Proving the ground-state spin of a ring of 8 sites as a site energy varies

The eight sites have one orbital each, and the eight bonds are 1–2–…–8 and 1–8. The Hamiltonian is H = −t Σ hᵢⱼ + U Σ nᵢ↑nᵢ↓, where hᵢⱼ = Σσ (c†ᵢσ cⱼσ + h.c.) hops along a bond. Here t = 1 and U = 8, so energies are in units of t.

Let H(λ) be this Hamiltonian with the energy of sites 1, 2, 3 and 4 lowered by λ. E(S) is the finite model's lowest energy with four electrons and total spin S. Which spin is lowest at each point of 1.5 ≤ λ ≤ 4?

Lower bounds are rounded down, intervals where the spin is proved are rounded inwards, and those that contain a crossing outwards. Percentages come from the printed intervals.

Values on a grid prove nothing in between, but each E is a minimum of functions linear in λ, and so is concave. It therefore lies above the chord through any two lower bounds, between their points, and below the straight line ⟨H(λ)⟩ of any one trial state, whose slope is that state's occupation of the shifted sites, with a minus sign. The lower bounds below come from verified Cholesky factorizations (the numbers of multiplets are 336 for S = 0 and 378 for S = 1; 0.3 s in all), and the lines from the lowest state at each point, rounded upwards.

λ | E(0) ≥ | line above E(0) | E(1) ≥ | line above E(1) | other spins ≥
1.5 | −9.0321 | −4.9436 − 2.7256λ | −9.1794 | −5.1843 − 2.6633λ | −8.4346
2.2 | −11.0328 | −3.7411 − 3.3143λ | −11.1301 | −4.7128 − 2.9169λ | −10.3666
2.42 | −11.7796 | −3.3921 − 3.4658λ | −11.7833 | −4.4591 − 3.0264λ | −10.9885
2.5 | −12.0586 | −3.2845 − 3.5096λ | −12.0273 | −4.339 − 3.0752λ | −11.2158
3 | −13.8648 | −2.7822 − 3.6941λ | −13.6592 | −3.2727 − 3.4621λ | −12.7755
4 | −17.6501 | −2.2534 − 3.8491λ | −17.3540 | −2.0526 − 3.8253λ | −16.5396

The lines above E(0) from λ = 3 and 4 meet at λ ≈ 3.4116, at a height of −15.3850. The nearest rival chord, under E(1), is at −15.1800 there and clears both ends too, so S = 0 on that whole interval. Between λ = 2.42 and 2.5, the chord under E(0) minus the line −4.4591 − 3.0264λ above E(1) goes from 0.003388 to −0.0335, which gives S = 1 from 2.42 up to 2.4273. Between λ = 3 and 2.5, the chord under E(1) minus the line −2.7822 − 3.6941λ above E(0) goes from 0.2053 to −0.00985, which gives S = 0 from 3 down to 2.523. The points were chosen one at a time, each near the middle of a long stretch that was still open. Using every interval's chords and the lines from its two ends, they decide this much:

point added | proved | share of the range left open
1.5 and 4 | S = 1 on (1.5, 1.68); S = 0 on (3.49, 4) | 72%
3 | S = 1 on (1.5, 1.76); S = 0 on (2.71, 4) | 38%
2.2 | S = 1 on (1.5, 2.35); S = 0 on (2.62, 4) | 11%
2.5 | S = 1 on (1.5, 2.408); S = 0 on (2.44, 4) | 1.3%
2.42 | S = 1 on (1.5, 2.4273); S = 0 on (2.4296, 4) | 0.092%

The triplet and the singlet cross somewhere in 2.4273 ≤ λ ≤ 2.4296. At λ = 2.42 their lines' slopes are −3.0264 and −3.4658, so raising λ favours the singlet.